Building the Kantorovich potential of four electrons on 11 sites of a simple cubic lattice

A finite lattice model has four electrons, at most one per site. The sites are A (1,0,0), B (2,0,0), C (1,1,0), D (1,2,0), E (0,0,1), F (1,0,1), G (0,1,1), H (1,1,1), J (0,2,1), K (1,2,1), L (0,0,2). The Coulomb pair energy 60/r is rounded to w = 60, 42, 35, 30, 27, 24, 21, 20 at squared distances r² = 1, 2, 3, 4, 5, 6, 8, 9. The mean occupations are ρ = A 0.4, B 0.1, C 0.5, D 0.5, E 0.5, F 0.2, G 0.5, H 0.2, J 0.5, K 0.4, L 0.2. A plan is a mixture of configurations (lists of occupied sites) with these means, and V is the least mean repulsion of any plan. No quantum state with these occupations has less.

The pair energies are
   B  C  D  E  F  G  H  J  K  L
A 60 60 30 42 60 35 42 24 27 27
B    42 27 27 42 24 35 20 24 21
C       60 35 42 42 60 35 42 24
D          24 27 35 42 42 60 20
E             60 60 42 30 27 60
F                42 60 27 30 42
G                   60 60 42 42
H                      42 60 35
J                         60 27
K                            24

Given any potential u on the sites, call a configuration's repulsion minus its sum of u its net energy. If c is the lowest of the 330 net energies, averaging gives V ≥ c + Σ u_i ρ_i. Start from the Hartree potential Σ_{j≠i} w_ij ρ_j, rounded: u = A 138, B 123, C 156, D 137, E 137, F 160, G 161, H 186, J 138, K 152, L 124. The lowest is BFGK, with c = 204 − 123 − 160 − 161 − 152 = −392, so V ≥ −392 + 586.8 = 194.8.

If every lowest configuration has at most k electrons in a set S, but ρ(S) > k, raising u on S by δ gains δ(ρ(S) − k), until a fuller configuration ties. Each step scans many sets for an S with a large gain. It lists the configurations that are lowest, then one that ties with them soonest and its present net energy. A site written twice counts double, and is raised by 2δ.
1. S = ADEGJK has ρ = 2.8 but gets 2 from BFGK. ADGH has 3 there, at 244 − 138 − 137 − 161 − 186 = −378, so δ = 14. Now u = (152, 123, 156, 151, 151, 160, 175, 186, 152, 166, 124), c = −420, V ≥ 206.
2. S = CEL has ρ = 1.2 but gets at most 1 from ADGH, AGKL, BFGK. CGKL has 2 there, at 216 − 156 − 175 − 166 − 124 = −405, so δ = 15. Now u = (152, 123, 171, 151, 166, 160, 175, 186, 152, 166, 139), c = −435, V ≥ 209.
3. S = ABCDGJ has ρ = 2.5 but gets 2 from AGKL, CGKL. ADEJ has 3 there, at 192 − 152 − 151 − 166 − 152 = −429, so δ = 6. Now u = (158, 129, 177, 157, 166, 160, 181, 186, 158, 166, 139), c = −447, V ≥ 212.
4. S = BCDFH has ρ = 1.5 but gets at most 1 from ADEJ, AGKL, CGKL. ADEH has 2 there, at 222 − 158 − 157 − 166 − 186 = −445, so δ = 2. Now u = (158, 131, 179, 159, 166, 162, 181, 188, 158, 166, 139), c = −449, V ≥ 213.
5. S = ABCDGHJK has ρ = 3.1 but gets 3 from ADEH, ADEJ, CGKL, DEHJ. ADGH has 4 there, at 244 − 158 − 159 − 181 − 188 = −442, so δ = 7. Now u = (165, 138, 186, 166, 166, 162, 188, 195, 165, 173, 139), c = −470, V ≥ 213.7.
6. S = BF has ρ = 0.3 but gets none from ADEH, ADEJ, ADGH, CGKL, DEHJ. BCGK has 1 there, at 216 − 138 − 186 − 188 − 173 = −469, so δ = 1. Now u = (165, 139, 186, 166, 166, 163, 188, 195, 165, 173, 139), c = −470, V ≥ 214.
7. S = ABCFHJL has ρ = 2.1 but gets 2 from ADEH, ADEJ, ADGH, BCGK, CFGK, CGKL, DEHJ. ADHJ has 3 there, at 222 − 165 − 166 − 195 − 165 = −469, so δ = 1. Now u = (166, 140, 187, 166, 166, 164, 188, 196, 166, 173, 140), c = −472, V ≥ 214.1.
8. S = ABCCDEFGHJL has ρ = 4.1 but gets 4 from ADEH, ADEJ, ADGH, ADHJ, ADHL, AEHJ, BCGK, BEHJ, CFGK, CGKL, DEHJ. CEHJ has 5 there, at 244 − 187 − 166 − 196 − 166 = −471, so δ = 1. Now u = (167, 141, 189, 167, 167, 165, 189, 197, 167, 173, 141), c = −476, V ≥ 214.2.
9. S = ABBCCDDEEFFGGHJLL has ρ = 6.1 but gets at most 6 from ADEH, ADEJ, ADGH, ADHJ, ADHL, AEHJ, BCGK, BEHJ, CEHJ, CFGK, CGKL, DEHJ. ADGL has 7 there, at 189 − 167 − 167 − 189 − 141 = −475, so δ = 1. Now u = (168, 143, 191, 169, 169, 167, 191, 198, 168, 173, 143), c = −482, V ≥ 214.3.

The lowest configurations can now be mixed into ρ, and such a plan attains the bound:
probability | configuration | repulsion | sum of u
0.3 | ADEJ | 30 + 42 + 24 + 24 + 42 + 30 = 192 | 674
0.2 | CFGK | 42 + 42 + 42 + 42 + 30 + 42 = 240 | 722
0.1 | ADGL | 30 + 35 + 27 + 35 + 20 + 42 = 189 | 671
0.1 | BCGK | 42 + 24 + 24 + 42 + 42 + 42 = 216 | 698
0.1 | CEHJ | 35 + 60 + 35 + 42 + 30 + 42 = 244 | 726
0.1 | CGKL | 42 + 42 + 24 + 42 + 42 + 24 = 216 | 698
0.1 | DEHJ | 24 + 42 + 42 + 42 + 30 + 42 = 222 | 704
Hence V = 0.3·192 + 0.2·240 + 0.1·189 + 0.1·216 + 0.1·244 + 0.1·216 + 0.1·222 = 214.3, which is 79.11 below the mean field, Σ_{i<j} w_ij ρ_i ρ_j = 293.41. Relative to that 79.11, the gap was 25% initially, 6.7% after step 2, 0.76% after step 5, 0.25% after step 7 and 0.13% after step 8.

A state with this density exceeds V by its mean net energy above c. The next configurations are ADHJ (1 above), AEHJ (1 above), AHJL (2 above), BCEK (3 above), BDEJ (3 above) and ADJL (4 above), which ties with two others. So any state with this density, quantum or classical, whose repulsion is at most 214.4 has at least 90% of its probability on the 13 lowest ones.